Heat-bath dynamics of the paths of a 3-state Markov chain

A doubly infinite sequence of the letters a, b, c is a stationary Markov chain, whose transition matrix is [[3,0,3], [4,1,1], [2,2,2]]/6. At rate 1 each site is redrawn given all the others. Bound the generator's gap Δ in equilibrium.

All bounds are rounded outwards (lower ones down, upper ones up). The percentage width comes from the printed bounds, as does the percentage after “at least”, which is rounded down.

Minus the generator is H = Σhᵢ, with projectors hᵢ = 1 − (conditional average over site i). In each context, with a dot for that site, the odds of a:b:c are
3:0:2 in a·a a·c
6:2:1 in b·a
0:1:2 in b·b c·b
12:1:2 in b·c
3:4:2 in c·a
3:1:2 in c·c
Elsewhere its value is forced.
The moves connect all fillings of 2 or more sites, so only constants are invariant.

Path coupling gives Δ ≥ κ if a one-site difference between two copies always heals faster, by κ, than it spreads. The same update rule extends to forbidden configurations, so the copies may pass through those. The difference heals at rate 1, and spreads at the total variation by which it shifts a neighbour's law. When the site beyond is a, b, c, that is:
difference | left | right | worst total
a/b | 3/5, 2/3, 4/9 | 13/45, 1/3, 4/15 | 1
a/c | 0, 7/45, 5/18 | 4/9, 1/3, 1/6 | 13/18
b/c | 3/5, 4/5, 1/2 | 1/3, 0, 3/10 | 17/15
So κ = 1 − 17/15 = −2/15, which fails.

H² is H plus anticommutators, and only nearby ones can be negative. They obey {hᵢ,hⱼ} ≥ −c(hᵢ + hⱼ), with c the largest canonical correlation below 1 between the two sites, given the rest. The leading cases, one for each nonzero value:
context | joint weights | c²
a··a | [[9,0,6], [0,0,0], [6,8,4]] | 4/15
a··b | [[0,0,3], [0,0,0], [0,1,2]] | 3²/(3·3·1·5) = 1/5
a··c | [[9,0,6], [0,0,0], [6,2,4]] | 1/10
b··a | [[18,0,12], [6,2,1], [3,4,2]] | 2025x² − 633x + 16 = 0, x = 0.285
b··c | [[36,0,24], [12,1,2], [6,2,4]] | (30x − 1)(75x − 8) = 0, x = 8/75
c··a | [[9,0,6], [12,4,2], [6,8,4]] | (18x − 1)(45x − 8) = 0, x = 8/45
c··b | [[0,0,6], [0,1,2], [0,2,4]] | 1/6
c··c | [[9,0,6], [12,1,2], [6,2,4]] | 1/15
So c ≤ 0.534: H² ≥ (1 − 2c)H has coefficient −0.068 and fails.

The transfer matrix on a, b, c is [[3,0,3], [4,1,1], [2,2,2]]/6. From (x − 1)(12x² + 1) = 0 its top eigenvalue is 1, with left vector (6, 2, 5) and right (1, 1, 1). So P(aa) = 3/13, P(ac) = 3/13, P(ba) = 4/39, P(bb) = 1/39, P(bc) = 1/39, P(ca) = 5/39, P(cb) = 5/39, P(cc) = 5/39.

Upper bounds. A test function Σₓe^(ikx)uₓ gives Δ ≤ f/S, its Dirichlet form over its variance, per site. Below, [w] is 1 where the string w occurs and 0 elsewhere. For u = [a] − [b] at k = π/3, f sums probability × rate × |change|² over one direction of each move that contributes: a(c→a)a 1/13 × 3/5 × 1; a(c→a)c 1/13 × 3/5 × 1; b(b→a)a 2/117 × 2/3 × 4; b(b→a)c 1/234 × 4/5 × 4; b(c→a)a 1/117 × 2/3 × 1; b(c→a)c 1/117 × 4/5 × 1; b(c→b)a 1/117 × 2/9 × 1; b(c→b)b 1/117 × 1/3 × 1; b(c→b)c 1/117 × 1/15 × 1; c(b→a)a 10/117 × 1/3 × 4; c(b→a)c 5/234 × 1/2 × 4; c(c→a)a 5/117 × 1/3 × 1; c(c→a)c 5/117 × 1/2 × 1; c(c→b)a 5/117 × 4/9 × 1; c(c→b)b 5/117 × 1/3 × 1; c(c→b)c 5/117 × 1/6 × 1. S is the Fourier sum of the covariances at all distances, and both come from unrounded values. The best few distinct bounds from each length of string, with k the best multiple of π/2 or π/3 for each u:
u | mean | covariance at distance 0, 1, … | k | S | f | Δ ≤
[a] | 6/13 | 42/169, 3/169, −7/338 | π/2 | 42/143 | 7/36 | 143/216
[b] | 2/13 | 22/169, 1/507, −11/1014 | π/2 | 2/13 | 0.09967 | 0.648
[a] − [b] | 4/13 | 88/169, 10/169, −22/507 | π/3 | 1088/1729 | 2117/5265 | 0.639
[b] − [c] | −3/13 | 82/169, −9/169, −41/1014 | 2π/3 | 1010/1729 | 611/1620 | 0.646
[ba] | 4/39 | 140/1521, −16/1521, −16/1521 | π/2 | 148/1287 | 464/5265 | 0.767
[cb] | 5/39 | 170/1521, −25/1521, −85/9126 | π/2 | 170/1287 | 407/4212 | 0.732
[acb] | 1/13 | 12/169, −1/169, −1/169 | 2π/3 | 5/57 | 557/7020 | 0.905
[cba] | 10/117 | 0.0782, −100/13689, −100/13689 | 2π/3 | 0.0966 | 86/1053 | 0.846
Optimizing u on 2, 3, 4, 5, 6 sites (5, 13, 34, 89, 233 parameters, 0.3 s) gives Δ ≤ 0.4162, 0.4087, 0.40792, 0.40786, 0.40786 at k = π/2.

Lower bounds. Let εₘ be the least nonzero level of m consecutive terms with the worst fixed boundary. Terms more than 1 apart commute, so their products are ≥ 0, and ‖h‖ ≤ 1. Squaring the block and adding its translates, as Knabe did, then gives Δ ≥ (mεₘ − 1)/(m − 1). Gosset and Mozgunov's weights j(m + 1 − j) on the terms give (28/27)(ε₆ − 3/28) at m = 6. A semidefinite program also finds a γ for which H² − γH splits into positive m-term pieces and positive distant products, so Δ ≥ γ.
m | largest matrix | εₘ ≥ | that boundary | Knabe | Gosset–Mozgunov | unknowns in the program | γ | seconds
2 | 8 | 0.4662 | b…a | none | none | 16 | 0.287 | 0.05
3 | 21 | 0.4539 | b…a | 0.180 | 0.213 | 155 | 0.395 | 0.09
4 | 55 | 0.4387 | a…a | 0.2516 | 0.284 | 1180 | 0.4054 | 1
5 | 144 | 0.4328 | b…a | 0.291 | 0.317 | 8394 | 0.40728 | 105
6 | 377 | 0.4265 | a…a | 0.3118 | 0.331 | – | not run | 0.5

So 0.40728 ≤ Δ ≤ 0.40786, a width of 0.14% of the upper bound. The level ε₆ exceeds Δ by at least 4.5%.